17 strictly correlated electrons in a dome-shaped cloud with a Gaussian core

In continuous three-dimensional space, 17 electrons have a density ρ that is the sum of a part ∝ exp(−r²), holding 1, and a part ∝ (1 − r²/100) for r < 10, holding 16. Pairs at distance d repel with w = exp(−d/5)/d. V is the least mean repulsion of any plan, a joint distribution of the 17 positions with density ρ.

Bounds on V are rounded outwards (lower ones down, upper ones up), and percentages come from the printed numbers unless stated otherwise.

A first bound uses only ∫r²ρ = 1·1.5 + 16·(300/7) = 9621/14. As Σ_{i<j} d² = 17Σ|r_i|² − |Σr_i|², the mean d² of the 136 pairs is at most (1/8)·(9621/14) ≈ 85.9, and since w is falling and convex in d², V is at least 136 times w at that d²: V ≥ 2.29.

Upper bounds. The mean number N(r) within r is 1, 2, … at r = 1.60, 2.98, 3.80, 4.39, 4.89, 5.32, 5.71, 6.08, 6.43, 6.77, 7.10, 7.44, 7.78, 8.14, 8.54, 9.01. Cut ρ into 1700 thin shells of equal weight, deal them into 100 equally likely configurations, optimize each one's angles and rotate it at random. Placing electrons at N(r) = t, 1 + t, 2 + t, … for 0 < t < 1 gives V ≤ 4.1388, the zigzag t, 2 − t, 2 + t, 4 − t, 4 + t, … gives 4.1120, and annealing the deal gives 4.1092 (27 s).

Lower bounds. Suppose w ≥ g = u(r) + u(r′) + Σ_{l≤L} K_l(r, r′) P_l(cos θ) at all radii and mutual angles θ, where each kernel K_l is positive semidefinite. Summed over all pairs and self-pairs, its term is a sum of squared multipole moments, which average at least those of ρ (zero for l > 0). So V ≥ 16∫ρu + ½∬ρρK₀ − ½Σ∫ρK_l(r, r). A semidefinite program finds g in 20 radial splines, and interval arithmetic checks it everywhere, lowering it slightly where needed. Gaps to the best plan are relative to its repulsion:
L | unknowns | V ≥ | gap | time | g at r = r′ = 6.3
0 | 210 | 1.7860 | 57% | 5 s | 0.0064
1 | 420 | 3.3288 | 19% | 7 s | 0.0187 + 0.0218 cos θ
2 | 630 | 3.7929 | 7.7% | 7 s | 0.0252 + 0.0333 cos θ + 0.0144 P₂
3 | 840 | 4.0355 | 1.8% | 8 s | 0.0308 + 0.0446 cos θ + 0.0276 P₂ + 0.0115 P₃
4 | 1050 | 4.0893 | 0.48% | 9 s | 0.0333 + 0.0493 cos θ + 0.0341 P₂ + 0.0167 P₃ + 0.0049 P₄
6 | 1470 | 4.0969 | 0.30% | 14 s | 0.0346 + 0.0520 cos θ + 0.0377 P₂ + 0.0201 P₃ + 0.0076 P₄ + 0.0016 P₅
8 | 1890 | 4.0970 | 0.30% | 22 s | 0.0347 + 0.0522 cos θ + 0.0380 P₂ + 0.0203 P₃ + 0.0078 P₄ + 0.0017 P₅ + 0.0001 P₈
Terms of g under 0.00005 in size are left out.

So 4.0970 ≤ V ≤ 4.1092. What follows is uncertified. In the best plan, multipole fluctuations account for 3% of the unrounded gap (l = 1), 5% (l = 2), 11% (l = 3), 4% (l = 4) and 10% (l = 5). The rest is any other l, w − g on the plan's pairs, and discretization.

The bound's derivative approximates the Kantorovich potential v = δV/δρ; a trap −v would balance the repulsion. The last three columns are averages over the best plan, for an electron at r and for the count within r:
r | N(r) | ρ | v − v(9.6) | outward force | distance to nearest neighbour | count's variance
0.69 | 0.20 | 0.12 | 0.944 | 0.071 | 3.4 | 0.2
1.1 | 0.56 | 0.063 | 0.908 | 0.099 | 3.2 | 0.2
3.3 | 2.34 | 0.0085 | 0.626 | 0.13 | 3.8 | 0.4
4.5 | 4.20 | 0.0076 | 0.475 | 0.12 | 4.7 | 0.2
5.3 | 5.95 | 0.0069 | 0.380 | 0.12 | 5.1 | 0.6
5.9 | 7.50 | 0.0062 | 0.312 | 0.11 | 5.2 | 1.2
6.6 | 9.49 | 0.0054 | 0.238 | 0.10 | 5.7 | 0.6
7.1 | 10.99 | 0.0047 | 0.190 | 0.093 | 5.7 | 0.9
7.7 | 12.77 | 0.0039 | 0.136 | 0.085 | 5.8 | 1.0
8.4 | 14.67 | 0.0028 | 0.0806 | 0.075 | 5.9 | 1.1
9.2 | 16.33 | 0.0015 | 0.0249 | 0.064 | 6.3 | 0.6
9.6 | 16.82 | 0.00075 | 0 | 0.059 | 6.5 | 0.2

How closely the rounded series for g follow w at r = r′ = 6.3 (rounded and not yet lowered, they can slightly exceed it):
θ | w | L = 1 | L = 2 | L = 4 | L = 8
15° | 0.4376 | 0.0398 | 0.0703 | 0.1284 | 0.1419
30° | 0.1597 | 0.0376 | 0.0630 | 0.1028 | 0.1100
45° | 0.0791 | 0.0341 | 0.0523 | 0.0717 | 0.0737
60° | 0.0450 | 0.0296 | 0.0401 | 0.0450 | 0.0451
75° | 0.0281 | 0.0243 | 0.0281 | 0.0274 | 0.0277
90° | 0.0189 | 0.0187 | 0.0180 | 0.0181 | 0.0187
105° | 0.0135 | 0.0131 | 0.0108 | 0.0134 | 0.0135
120° | 0.0103 | 0.0078 | 0.0068 | 0.0103 | 0.0103
150° | 0.0072 | −0.0002 | 0.0054 | 0.0066 | 0.0072
180° | 0.0064 | −0.0031 | 0.0063 | 0.0063 | 0.0064

Each program's dual is a relaxed pair distribution. In any plan 17 + 2⟨Σ_{i<j} P_l(cos θ)⟩ is a mean square, but these distributions need to keep it nonnegative only for l ≤ L:
l | L = 1 | L = 2 | L = 4 | L = 8 | plan
1 | 0.7 | 0.1 | 0.2 | 0.2 | 0.1
2 | −114 | 2.2 | 0.7 | 0.6 | 1.0
3 | 39 | −107 | 4 | 4 | 3
4 | 111 | 111 | 3 | 4 | 3
5 | −10 | 7 | −20 | 0.8 | 2.8
6 | −54 | 81 | 83 | 42 | 45